The mixture A₄B in a one-dimensional trap, with contact forces

Four bosons A of mass 1 and one particle B of mass 3 move in ℝ, each with p²/2m + ½mx² (ħ = ω = 1). A pair at distance r has V = −δ(r) for AA and V = 2δ(r) for AB. E is the ground-state energy.

Bounds, including those on the pairs' levels, are rounded outwards (lower ones down, upper ones up). The gap and percentages come from the printed numbers.

The total mass is 4 + 3 = 7. Post's identity makes H − 1/2 a sum of pair terms ½wp² + ½kr² + V, with k = mm′/7 and w = (m + m′)²/(7mm′). For gδ(r) the lowest level is η√(wk), where 2Γ(¾ − η/2)/Γ(¼ − η/2) = −γ and γ = g/(w³k)^¼.
pair | number | k | w | √(wk) | γ | η | level ≥
AA | 6 | 1/7 | 4/7 | 0.2857 | −2.4749 | −3.0233 | −0.8638
AB | 4 | 3/7 | 16/21 | 0.5714 | 3.031 | 1.1913 | 0.6807
So E ≥ 0.5 − 6 × 0.8638 + 4 × 0.6807 = −1.9600.

The internal kinetic energy of A₄ can be reshared, since any normalized mix of pᵢ − P/N, pⱼ − P′/N′ and two species' relative momentum is conjugate to r, with P and P′ their total momenta. A share s from N bosons of total mass M gives like pairs w = 4s/M, and n unlike pairs √w = Σ√(s(N − 1)²/Mn) + √((M + M′)²/7MM′n). A gives 0.925 (was 4/7) to AA and 0.075 (was 3/7) to AB (10 ms to optimize).
pair | w, rounded down | √(wk) | γ | η | level ≥
AA | 0.925 × 1 ≥ 0.92500 | 0.36351 | −1.72452 | −1.41292 | −0.5137
AB | [√(0.075 × 9/16) + √(7/48)]² ≥ 0.34489 | 0.3845 | 5.492 | 1.3123 | 0.5045
Now E ≥ 0.5 − 6 × 0.5137 + 4 × 0.5045 = −0.5642.

From above take exp(−½Σar²), with a = 0.71 for AA and 0.087 for AB. A pair has ⟨r²⟩ = (1/2)R and ⟨δ⟩ = 1/√(πR), where R is its resistance in a network of conductances a. Modes within A have stiffness 4 × 0.71 + 1 × 0.087 = 2.927. Energies are rounded up.
pair | R | (1/4)a(1/m + 1/m′) | (1/4)kR | ⟨V⟩ | all such pairs
AA | 2/2.927 ≈ 0.6833 | 0.3550 | 0.0245 | −0.6825 | −1.8180
AB | (3/4)/2.927 + 1/0.3480 ≈ 3.1298 | 0.0290 | 0.3354 | 0.6379 | 4.0092
With the centre of mass, E ≤ 2.6912.

So −0.5642 ≤ E ≤ 2.6912. The gap 3.2554 is 49% of the trial state's Σ|⟨V⟩| = 6.65, and resharing closed 30% of Post's. Gaussians of the unrounded widths overshoot the reshared levels by totals of 1.1648 for AA and 1.9854 for AB, leaving 0.1052 for the trial state's extra kinetic energy and rounding. Whether E is above the free 2.5 stays open.

Changing only AB gives:
V for AB | A's share to AB | Post | reshared | upper
−2δ(r) | 0.49 | −15.122 | −14.986 | −9.336
δ(r) | 0.051 | −2.382 | −0.775 | 1.283
4δ(r) | 0.1 | −1.648 | −0.421 | 4.956